30 electrons in a three-dimensional parabolic dot

N = 30 electrons have H = Σ½(pᵢ² + rᵢ²) + ΣV(rᵢⱼ) on ℝ³, in oscillator units, with V = 4/r for each of 435 pair distances r. This is Hooke's atom with ω = 1/16 in atomic units. E is the ground-state energy.

Bounds are rounded outwards (lower ones down, upper ones up). Gaps come from the printed numbers.

Filling shells gives 2 × 1.5 + 6 × 2.5 + 12 × 3.5 + 10 × 4.5 = 105 for V = 0, of which 103.5 is internal. Keeping fractions x of the internal kinetic energy and y of the trap leaves 103.5√(xy).

Tangent: convexity in r² gives 1/r ≥ 3/(2 × 5.05) − r²/(2 × 5.05³). Over 435 pairs that uses 30 × 4/5.05³ = 0.93177 of the trap, so E ≥ 1.5 + 103.5√0.06823 + 2610/5.05, at least 545.36.

Pairs: give them 0.8 of the kinetic energy and 0.98 of the trap, as 1.6p²/30 + 0.98r²/60 + 4/r each. Its levels are certified to be at least 1.2598 if even and 1.2642 if odd, and the Young diagram [2¹⁵] allows the most even pairs, (435 − 195)/2 = 120. So E ≥ 1.5 + 103.5√(0.2 × 0.02) + 120 × 1.2598 + 315 × 1.2642 ≥ 557.44. Giving them everything, as Hall and Post do, yields 557.75, which is better.

Onsager: centre a countercharge 30 on the centre of mass, ρ = 0, filling a ball of radius 5.05. Its potential is at least 45(1 − ρ²/76.5075)/5.05, and its self-energy is 540/5.05. Spreading each electron in a ball of radius 5.05/∛30 costs at most 0.9∛30/5.05. As field energy is positive, ΣV + 0.93177 × ½Σρᵢ² ≥ 4 × (160.396 − 16.613) up to rounding, so E ≥ 1.5 + 103.5√0.06823 + 575.132, at least 603.66.

From above, average the C(20, 10) determinants of least quanta at internal frequency Ω. By relative quanta q, with 1/r in units of √(Ω/2π):
q | pairs | ⟨1/r⟩ | product
0 | 11175/304 | 2 | 73.520
1 | 12465/76 | 4/3 | 218.684
2 | 4185/76 | 7/6 | 64.243
3 | 2355/19 | 1 | 123.947
4 | 7335/304 | 11/12 | 22.118
5 | 2205/76 | 5/6 | 24.178
6 | 315/152 | 25/32 | 1.619
The sum is 528.309, so the energy is 1.5 + 51.75(Ω + 1/Ω) + 843.059√Ω, and Ω = 0.24 gives E ≤ 642.56.

Relative to the shift 642.56 − 105, the gaps are 18% for the tangent, 16% for pairs and 7.2% for Onsager, so 603.66 ≤ E ≤ 642.56.

For other N:
N | free | tangent point | tangent bound | radius | Onsager | Ω | upper
15 | 42.5 | 4.1 | 169.90 | 4.05 | 181.37 | 0.3 | 198.45
29 | 100.5 | 5 | 515.26 | 5 | 569.43 | 0.24 | 606.86
31 | 109.5 | 5.1 | 576.13 | 5.1 | 638.69 | 0.23 | 679.09
60 | 260 | 6.3 | 1739.03 | 6.3 | 1976.23 | 0.19 | 2062.87